Ir¹⁷⁺ with a weaker or stronger exclusion principle

The iridium ion Ir¹⁷⁺ has 60 electrons and a fixed nucleus, with H = Σᵢ(−½∇ᵢ² − 77/rᵢ) + W (continuum, nonrelativistic, atomic units), where W sums 1/rᵢⱼ over 1770 pairs. Suppose that the electrons were fermions with g spin states: g = 2 is the real case, and g = 60 has the same lowest energy as bosons. Bound the lowest energy E(g) for g = 1, 2, 4, 5, 6 and 60.

Bounds on energies and on their ratios are rounded outwards (lower ones down, upper ones up). Gaps and percentages come from the printed numbers.

Without W, shell n holds gn² particles at −2964.5/n²:

g | shell populations | Σ 1/(2n²) | E(g) ≥
1 | 1, 4, 9, 16, 25, 5 | 185/72 | −15235
2 | 2, 8, 18, 32 | 4 | −23716
4 | 4, 16, 36, 4 | 49/8 | −36316
5 | 5, 20, 35 | 125/18 | −41174
6 | 6, 24, 30 | 23/3 | −45456
60 | 60 | 30 | −177870

Smearing the 60 electrons to Gaussians of width s lowers their repulsion, and their difference from a screening charge (charges q shaped like exp(−r²/a²)) has a positive Coulomb energy. Dropping that square gives Onsager's inequality W ≥ Σᵢu(rᵢ) − D, with u(r) = maxₛ[Σq erf(r/√(a² + s²))/r − 1/(√(2π)s)] and D = ΣΣqq′/√(π(a² + a′²)). That leaves independent electrons, whose lowest levels we add up. This holds for every g, with g(2l + 1) places in each level of −½∇² − 77/r + u.

For g = 1, (q, a) = (2.3, 0.034), (8.3, 0.11), (18, 0.28), (30.9, 0.69) gives D ≤ 3611.78 and, per electron, the lower bounds 1s −2718.76, 2s −531.97, 2p³ −524.14, 3s −164.41, 3p³ −159.73, 3d⁵ −150.47, 4s −59.05, 4p³ −56.42, 4d⁵ −51.29, 4f⁷ −43.92, 5s −23.85, 5p³ −22.48, 5d⁵ −19.85, 5f⁷ −16.16, 6s −11.92, 5g⁹ −11.63, 6p³ −11.28, 6d −10.06, so E(1) ≥ −7475.45 − 3611.78 ≥ −11088. Hartree–Fock for 1s 2s 2p³ 3s 3p³ 3d⁵ 4s 4p³ 4d⁵ 4f⁷ 5s 5p³ 5d⁵ 5f⁷ 5g⁹ 6s 6p³ 6d gives E(1) ≤ −10947.

For g = 2, (q, a) = (1.8, 0.019), (5.9, 0.056), (16.1, 0.14), (36, 0.4) gives D ≤ 5811.38 (the unrounded sum of self-energies near 68.0, 248, 739, 1293 and cross terms near 203, 231, 183, 711, 593, 1543) and, per electron, the lower bounds 1s² −2583.05, 2s² −444.16, 2p⁶ −428.66, 3s² −115.00, 3p⁶ −107.42, 3d¹⁰ −92.89, 4s² −35.30, 4p⁶ −31.98, 4d¹⁰ −25.77, 4f¹⁴ −17.39, so E(2) ≥ −11193.44 − 5811.38 ≥ −17005. Hartree–Fock for [Kr] 4d¹⁰ 4f¹⁴ gives E(2) ≤ −16706.

For g = 4, (q, a) = (3.1, 0.016), (12.4, 0.056), (32.7, 0.18), (11.7, 0.39) gives D ≤ 9175.18 and, per electron, the lower bounds 1s⁴ −2392.41, 2s⁴ −341.23, 2p¹² −314.26, 3s⁴ −71.28, 3p¹² −61.18, 3d²⁰ −42.66, 4s⁴ −24.28, so E(4) ≥ −16675.28 − 9175.18 ≥ −25851. Hartree–Fock for 1s⁴ 2s⁴ 2p¹² 3s⁴ 3p¹² 3d²⁰ 4s⁴ gives E(4) ≤ −25282.

For g = 5, (q, a) = (3.7, 0.015), (15.7, 0.057), (21.1, 0.17), (19.4, 0.28) gives D ≤ 10285.02 and, per electron, the lower bounds 1s⁵ −2324.13, 2s⁵ −314.30, 2p¹⁵ −282.96, 3s⁵ −64.05, 3p¹⁵ −53.69, 3d¹⁵ −35.61, so E(5) ≥ −19096.30 − 10285.02 ≥ −29382. Hartree–Fock for 1s⁵ 2s⁵ 2p¹⁵ 3s⁵ 3p¹⁵ 3d¹⁵ gives E(5) ≤ −28709.

For g = 6, (q, a) = (2.8, 0.012), (4.5, 0.03), (19.8, 0.069), (32.7, 0.24) gives D ≤ 11285.56 and, per electron, the lower bounds 1s⁶ −2260.02, 2s⁶ −292.62, 2p¹⁸ −257.11, 3s⁶ −60.71, 3p¹⁸ −50.18, 3d⁶ −32.89, so E(6) ≥ −21408.66 − 11285.56 ≥ −32695. Hartree–Fock for 1s⁶ 2s⁶ 2p¹⁸ 3s⁶ 3p¹⁸ 3d⁶ gives E(6) ≤ −31921.

For g = 60, (q, a) = (2.1, 0.0061), (17.2, 0.013), (29.3, 0.025), (11.2, 0.045) gives D ≤ 62314.12 (the unrounded sum of self-energies near 288, 9079, 13700, 1112 and cross terms near 2838, 2698, 584, 20181, 4641, 7193) and, per electron, the lower bounds 1s⁶⁰ −780.60, so E(60) ≥ −46836.00 − 62314.12 ≥ −109151. Hartree–Fock for 1s⁶⁰ gives E(60) ≤ −104409. By hand, 60 copies of exp(−ζr) with ζ = 77 − 5 × 59/16 = 58.5625 give −60ζ²/2 ≤ −102886.

Each gap, split by evaluating the steps in the determinant, against its exchange and self-interaction energy X (uncertified):

g | gap | gap/upper bound's size | smearing loss | dropped square | the rest | X | gap/X
1 | 141 | 1.3% | 52 | 87 | 2 | 246 | 0.57
2 | 299 | 1.8% | 130 | 167 | 2 | 313 | 0.96
4 | 569 | 2.3% | 254 | 310 | 5 | 395 | 1.4
5 | 673 | 2.3% | 300 | 367 | 6 | 423 | 1.6
6 | 774 | 2.4% | 343 | 424 | 7 | 444 | 1.7
60 | 4742 | 4.5% | 1842 | 2856 | 44 | 1043 | 4.5

Thomas–Fermi theory would make E proportional to g^(2/3), which ratios of the bounds can test.

g | (g/2)^(2/3) | E(g)/E(2), certified | that scaling is
1 | 0.630 | 0.643 to 0.664 | too small
4 | 1.587 | 1.486 to 1.548 | too large
5 | 1.842 | 1.688 to 1.759 | too large
6 | 2.080 | 1.877 to 1.958 | too large
60 | 9.655 | 6.139 to 6.534 | too large

So the exclusion principle costs Ir¹⁷⁺ between 87404 and 92445 hartree.